Where the heavier nuclei go in HeH₄⁵⁺ as an uneven chain

Sites 1–5 are fixed on the z axis at 0, 0.7, 1.4, 2.45 and 3.85. Arrangement I has He on 1; II has He on 2; III has He on 3; IV has He on 4; V has He on 5. The other sites hold protons. An electron in ℝ³ has H = −½Δ − Σ Zᵢ/rᵢ in atomic units, Zᵢ being the 5 charges and rᵢ its distances to them. How do I, II, III, IV and V rank by the ground energy E, and by E + U with the nuclear repulsion U?

Bounds are rounded outwards (lower ones down, upper ones up). Differences and the percentage come from the printed bounds.

First, each one's point group, its repulsion, and the upper bound from an atomic orbital exp(−Zᵢrᵢ) on the best site:
I (C∞v): U = 3/0.7 + 1/1.05 + 3/1.4 + 1/1.75 + 3/2.45 + 1/3.15 + 2/3.85 is in [10.0138, 10.0139]. Site 1 feels the potential 1/0.7 + 1/1.4 + 1/2.45 + 1/3.85 ≈ 2.81, and gives E ≤ −4.59.
II (C∞v): U = 4/0.7 + 1/1.05 + 2/1.4 + 2/1.75 + 2/2.45 + 2/3.15 + 1/3.85 is in [10.9490, 10.9491]. Site 2 feels the potential 2/0.7 + 1/1.75 + 1/3.15 ≈ 3.75, and gives E ≤ −5.32.
III (C∞v): U = 3/0.7 + 2/1.05 + 3/1.4 + 1/1.75 + 3/2.45 + 1/3.15 + 1/3.85 is in [10.7064, 10.7065]. Site 3 feels the potential 1/0.7 + 1/1.05 + 1/1.4 + 1/2.45 ≈ 3.50, and gives E ≤ −5.24.
IV (C∞v): U = 2/0.7 + 2/1.05 + 3/1.4 + 2/1.75 + 3/2.45 + 1/3.15 + 1/3.85 is in [9.8493, 9.8494]. Site 4 feels the potential 1/1.05 + 1/1.4 + 1/1.75 + 1/2.45 ≈ 2.65, and gives E ≤ −4.58.
V (C∞v): U = 2/0.7 + 1/1.05 + 3/1.4 + 1/1.75 + 3/2.45 + 2/3.15 + 2/3.85 is in [8.9027, 8.9028]. Site 5 feels the potential 1/1.4 + 1/2.45 + 1/3.15 + 1/3.85 ≈ 1.70, and gives E ≤ −3.68.

By Lieb's monotonicity theorem, E can't fall if none of the 10 distances shrinks. No matching of equal nuclei does that for any two of I, II, III, IV and V.

Write E = −k²/2. Relative to −½Δ + k²/2, each k/rᵢ has the eigenvalue 1/n on the nth shell of Sturmians (hydrogen orbitals with exponent k) about its site. Raising these to 1/(N+1) past shell N can only strengthen the attraction, and dropping them only weaken it, so finite matrices enclose E (Birman–Schwinger). The table has these enclosures, and how many of the 10 pairs they order.
N | I | II | III | IV | V | by E | by E+U | time
2 | [−6.24, −3.89] | [−6.57, −4.34] | [−6.33, −4.13] | [−5.81, −3.46] | [−5.60, −2.88] | 0 | 0 | 60 ms
4 | [−5.34, −4.54] | [−5.79, −5.05] | [−5.62, −5.01] | [−4.96, −4.46] | [−4.31, −3.72] | 6 | 0 | 70 ms
6 | [−5.14, −4.80] | [−5.62, −5.31] | [−5.49, −5.29] | [−4.86, −4.72] | [−4.14, −3.98] | 8 | 7 | 90 ms
8 | [−5.08, −4.94] | [−5.57, −5.44] | [−5.455, −5.378] | [−4.830, −4.771] | [−4.106, −4.049] | 9 | 9 | 0.1 s
12 | [−5.046, −5.007] | [−5.540, −5.504] | [−5.440, −5.416] | [−4.816, −4.796] | [−4.093, −4.076] | 10 | 10 | 0.3 s

With the best bounds above, the differences in E are III − II in [0.064, 0.124], I − III in [0.370, 0.433], IV − I in [0.191, 0.250] and V − IV in [0.703, 0.740]. So II < III < I < IV < V. The widest enclosure is 2.8% of the least difference between II and V, 1.411. The differences in E + U are I − V in [0.141, 0.198], IV − I in [0.026, 0.086], III − IV in [0.213, 0.258] and II − III in [0.118, 0.179]. So V < I < IV < III < II. I beats IV although its nuclei repel more.